Two-electron density-matrix bounds for carbon suboxide (C₃O₂) with C1–O1 at 2.3 Å, (10e, 10o)

The model geometry is linear, with these bond lengths in Å: C1–O1, C3–O2 1.16; C1–C2, C2–C3 1.27. From there C1–O1 is set to 2.3 Å, the pieces moving rigidly. H is the Coulomb Hamiltonian of 10 electrons in the 10 natural orbitals of a ¹A₁ CASSCF/cc-pVDZ solution, with 12 inner orbitals (10 a₁, 1 b₁, 1 b₂) kept full. This finite model is defined by its integrals in double precision, and its lower bounds say nothing about the continuum.

Orbitals (C2v labels; main atomic weights):
1 (b₁), 2 (b₂): π(C3–O2); O2 2p 74%, C3 2p 16%
3 (a₁): σ(C1–O1); C1 2s 45%, C1 2p 42%
4 (b₁), 5 (b₂): O1 2pπ
6 (a₁): O1 2pσ
7 (b₁), 8 (b₂): π*(C1–C2, C3–O2); C1 2p 49%, C3 2p 29%
9 (b₁), 10 (b₂): π*(C–C, C–O); C2 2p 26%, C3 2p 25%, C1 2p 19%, non-valence 23%

The determinant Φ with occupations |2222200000⟩ lies at −263.0064 hartree. E is H's lowest singlet eigenvalue, in millihartree (mEh) from there, and −E will be called the correlation energy. How closely does each positivity condition bound E, and what does it forbid?

Energy bounds are rounded outwards (lower ones down, upper ones up). The gaps and percentages that follow come from the printed numbers, and are rounded down where marked ≥.

⟨H⟩ is linear in the one- and two-electron density matrices (the moments), so its minimum under conditions that every state obeys is a lower bound, here certified in interval arithmetic. The minimizing moments are called the optimum. With annihilators a, occupations n = a†a and their total N, ⟨B†B⟩ ≥ 0 for any linear combination B of monomials aa (D), a†a† (Q) or a†a (G). For aaa (T1) or a†aa (T2), the three-electron terms cancel in ⟨B†B + BB†⟩ ≥ 0. The moments are spin-invariant, and obey the sum rules ⟨X(N − 10)⟩ = ⟨XS_z⟩ = 0 for X = 1 or a†a. So the 10 electrons form 15 singlet and 30 triplet pairs, as do the 10 holes. The 806 distinct moments fill blocks of these sizes.
operators | A₁ | A₂ | B₁ | B₂
D, Q, spin 0 | 23 | 16 | 8 | 8
D, Q, spin 1 | 13 | 16 | 8 | 8
G, spin 0 | 36 | 32 | 16 | 16
G, spin 1 | 36 | 32 | 16 | 16
T1, spin 1/2 | 66 | 64 | 100 | 100
T1, spin 3/2 | 24 | 32 | 32 | 32
T2, spin 1/2 | 200 | 192 | 304 | 304
T2, spin 3/2 | 90 | 96 | 132 | 132

H couples Φ by V = 36 mEh to a function with occupations |2220220000⟩ that lies Δ = 64 above it, so those two alone reach about Δ/2 − √(V² + Δ²/4) = −16. Full CI (5,068 ¹A₁ functions) gives a state Ψ with the leading weights |2222200000⟩ 0.770, |2220220000⟩ 0.052, |2222020000⟩ 0.052, |2212110100⟩ 0.024, |2211211000⟩ 0.024, |1122201100⟩ 0.0071 and occupations 1.955, 1.955, 1.892, 1.854, 1.854, 0.294, 0.071, 0.071, 0.027, 0.027. Another singlet lies only about 26 mEh higher, so an optimum may resemble a mixture of states more than Ψ. Ψ proves E ≤ −142.07 and is numerically exact, so a lower bound's gap to that is its own slack. Among cheaper upper bounds, CISD (111 functions) gives −122.2, CISDT (555 functions) gives −126.0 and CISDTQ (1,745 functions) gives −140.75.

In the ladder, Pauli caps each spin orbital at one electron. An eigenvalue is the least value of a condition's mean square over B with coefficients of norm 1, and the last column has those below −10⁻⁵ of the next two conditions, at each optimum.
conditions | E ≥ | gap | gap over −E | seconds | eigenvalues
D | −11530 | 11387.93 | 8016% | 0.3 | Q −4.0, G −18
D+Pauli | −10155 | 10012.93 | 7048% | 0.3 | Q −1.0, G −6.9
DQ | −3607 | 3464.93 | 2439% | 0.4 | G −4.0, T1 −0.50
DG | −200.2 | 58.13 | 41% | 0.6 | Q −0.29, T1 −0.29
DQG | −169.4 | 27.33 | 19% | 0.7 | T1 −0.021, T2 −0.041
DQG+T1 | −156.02 | 13.95 | 9.8% | 1.4 | T2 −0.015
DQG+T2 | −144.84 | 2.77 | 1.9% | 10 | T1 −0.0021
DQG+T1+T2 | −144.63 | 2.56 | 1.8% | 11 | –

D alone lets orbital 6 [O1 2pσ] hold 4.37 electrons, and Pauli closes 12% of the D gap.

The D+Pauli optimum violates Q, for example on orbital 6 [O1 2pσ]. For B = a†₆↑a†₆↓, B†B = (1−n₆↑)(1−n₆↓) = 1 − n₆↑ − n₆↓ + n₆↑n₆↓ has the mean 0.822 in Ψ, but −0.746 in that optimum. In all, Q closes 65% of the D+Pauli gap. Imposing this inequality alone gives E ≥ −10102, or 0.8% of the gain from Q.

The DQ optimum violates G, for example on orbitals 4, 5 [O1 2pπ] and 9, 10 [π*(C–C, C–O)]. Take B₁ = a†₄↑a₉↑ and B₂ = a†₅↓a₁₀↓.
rounded mean of | Ψ | DQ
B₁†B₁ = (1−n₄↑)n₉↑ = n₉↑ − n₄↑n₉↑ | 0.004 | 0.020
B₂†B₂ = (1−n₅↓)n₁₀↓ = n₁₀↓ − n₅↓n₁₀↓ | 0.004 | 0.020
B₁†B₂ = a†₉↑a₄↑a†₅↓a₁₀↓ = −a†₅↓a†₉↑a₁₀↓a₄↑ | 0.002 | −0.985
In the last column the cross term's size exceeds the Cauchy–Schwarz limit √(0.020×0.020) = 0.020. For B = B₁ + B₂, ⟨B†B⟩ = 0.020 + 0.020 − 2×0.985 = −1.930, against 0.012 in Ψ. In all, G closes 99.2% of the DQ gap. Imposing this 2×2 block alone gains next to nothing. All of G on these 4 orbitals gives E ≥ −3550, or 1.7% of the gain from G.

The DG optimum violates Q, for example on orbitals 4, 5 [O1 2pπ]. Take B₁ = a†₅↑a†₅↓ and B₂ = a†₄↑a†₄↓.
rounded mean of | Ψ | DG
B₁†B₁ = (1−n₅↑)(1−n₅↓) = 1 − n₅↑ − n₅↓ + n₅↑n₅↓ | 0.056 | 0.012
B₂†B₂ = (1−n₄↑)(1−n₄↓) = 1 − n₄↑ − n₄↓ + n₄↑n₄↓ | 0.056 | 0.012
B₁†B₂ = a₅↓a₅↑a†₄↑a†₄↓ = a†₄↑a†₄↓a₅↓a₅↑ | 0.055 | −0.124
In the last column the cross term's size exceeds the Cauchy–Schwarz limit √(0.012×0.012) = 0.012. For B = B₁ + B₂, ⟨B†B⟩ = 0.012 + 0.012 − 2×0.124 = −0.224, against 0.222 in Ψ. In all, Q closes 53% of the DG gap. Imposing this 2×2 block alone gives E ≥ −195.2, or 16% of the gain from Q. All of Q on these 2 orbitals gives E ≥ −195.1, or 17% of that gain.

The DQG optimum violates T1, for example on orbitals 1 [π(C3–O2)], 7 [π*(C1–C2, C3–O2)] and 9 [π*(C–C, C–O)]. For B = a₉↑a₇↑a₁↑ (braces are anticommutators), {B†, B} = n₁↑n₇↑n₉↑ + (1−n₁↑)(1−n₇↑)(1−n₉↑) = 1 − n₁↑ − n₇↑ − n₉↑ + n₁↑n₇↑ + n₁↑n₉↑ + n₇↑n₉↑ has the mean 0.001 in Ψ, but −0.004 in that optimum. In all, T1 closes 49% of the DQG gap. Imposing this inequality alone gives E ≥ −169.2, or 1.5% of the gain from T1. All of T1 on these 3 orbitals gives E ≥ −169.0, or 3.0% of that gain.

The DQG optimum violates T2, for example on orbitals 3 [σ(C1–O1)], 5 [O1 2pπ], 6 [O1 2pσ] and 8 [π*(C1–C2, C3–O2)]. Take B₁ = a†₅↓a₈↑a₃↑ and B₂ = a†₃↓a₆↑a₃↑.
rounded mean of | Ψ | DQG
{B₁†, B₁} = n₃↑(1−n₅↓)n₈↑ + (1−n₃↑)n₅↓(1−n₈↑) = n₅↓ − n₃↑n₅↓ + n₃↑n₈↑ − n₅↓n₈↑ | 0.031 | 0.039
{B₂†, B₂} = n₃↑(1−n₃↓)n₆↑ + (1−n₃↑)n₃↓(1−n₆↑) | 0.005 | 0.001
{B₁†, B₂} = −[n₃↑ + (1−n₃↑)]a†₃↓a†₈↑a₆↑a₅↓ = −a†₃↓a†₈↑a₆↑a₅↓ | 0.002 | 0.017
In the last column the cross term's size exceeds the Cauchy–Schwarz limit √(0.039×0.001) = 0.006. For B = B₁ − 2B₂, ⟨B†B + BB†⟩ = 0.039 + 4×0.001 − 4×0.017 = −0.025, against 0.043 in Ψ. In all, T2 closes 90% of the DQG gap. Imposing this 2×2 block alone gains next to nothing. All of T2 on these 4 orbitals gives E ≥ −168.9, or 2.0% of the gain from T2.

The DQG+T1 optimum violates T2, for example on orbitals 3 [σ(C1–O1)], 5 [O1 2pπ] and 6 [O1 2pσ]. Take B₁ = a†₅↓a₆↑a₅↑ and B₂ = a†₃↓a₆↑a₃↑.
rounded mean of | Ψ | DQG+T1
{B₁†, B₁} = n₅↑(1−n₅↓)n₆↑ + (1−n₅↑)n₅↓(1−n₆↑) = n₅↓ − n₅↑n₅↓ + n₅↑n₆↑ − n₅↓n₆↑ | 0.0212 | 0.0414
{B₂†, B₂} = n₃↑(1−n₃↓)n₆↑ + (1−n₃↑)n₃↓(1−n₆↑) | 0.0054 | 0.0011
{B₁†, B₂} = [n₆↑ + (1−n₆↑)]a†₃↓a†₅↑a₅↓a₃↑ = a†₃↓a†₅↑a₅↓a₃↑ | −0.0072 | −0.0103
In the last column the cross term's size exceeds the Cauchy–Schwarz limit √(0.0414×0.0011) = 0.0067. For B = B₁ + 3B₂, ⟨B†B + BB†⟩ = 0.0414 + 9×0.0011 − 6×0.0103 = −0.0105, against 0.0266 in Ψ. In all, T2 closes 82% of the DQG+T1 gap. Imposing this 2×2 block alone gains next to nothing. All of T2 on these 3 orbitals gives E ≥ −156.00, or 0.2% of the gain from T2.

The optima's moments, here and above, are uncertified. In this selection, n with no arrow counts both spins, and S is an orbital's spin.
rounded mean of | Ψ | DQG+T1+T2 | DQG+T1 | DQG | DQ
n₁, n₂ | 1.955 | 1.951 | 1.942 | 1.940 | 1.000
n₃ | 1.892 | 1.878 | 1.853 | 1.817 | 1.000
n₄, n₅ | 1.854 | 1.843 | 1.834 | 1.800 | 1.000
n₆ | 0.294 | 0.315 | 0.335 | 0.385 | 1.000
n₇, n₈ | 0.071 | 0.080 | 0.102 | 0.128 | 1.000
n₉, n₁₀ | 0.027 | 0.028 | 0.028 | 0.032 | 1.000
a†₆↑a†₆↓a₄↓a₄↑ | −0.213 | −0.207 | −0.193 | −0.175 | 0.000
a†₇↑a†₇↓a₁↓a₁↑ | −0.069 | −0.071 | −0.078 | −0.086 | 0.000
a†₇↑a†₇↓a₃↓a₃↑ | −0.065 | −0.065 | −0.065 | −0.073 | 0.000
S₃·S₆ | −0.038 | −0.044 | −0.044 | −0.053 | 0.000
S₄·S₇ | −0.017 | −0.021 | −0.033 | −0.046 | 0.309

So −144.63 ≤ E ≤ −142.07. CISD provably holds at least 122.2/169.4 ≥ 72.1% of the correlation energy by DQG, and 122.2/144.63 ≥ 84.4% by DQG+T1+T2.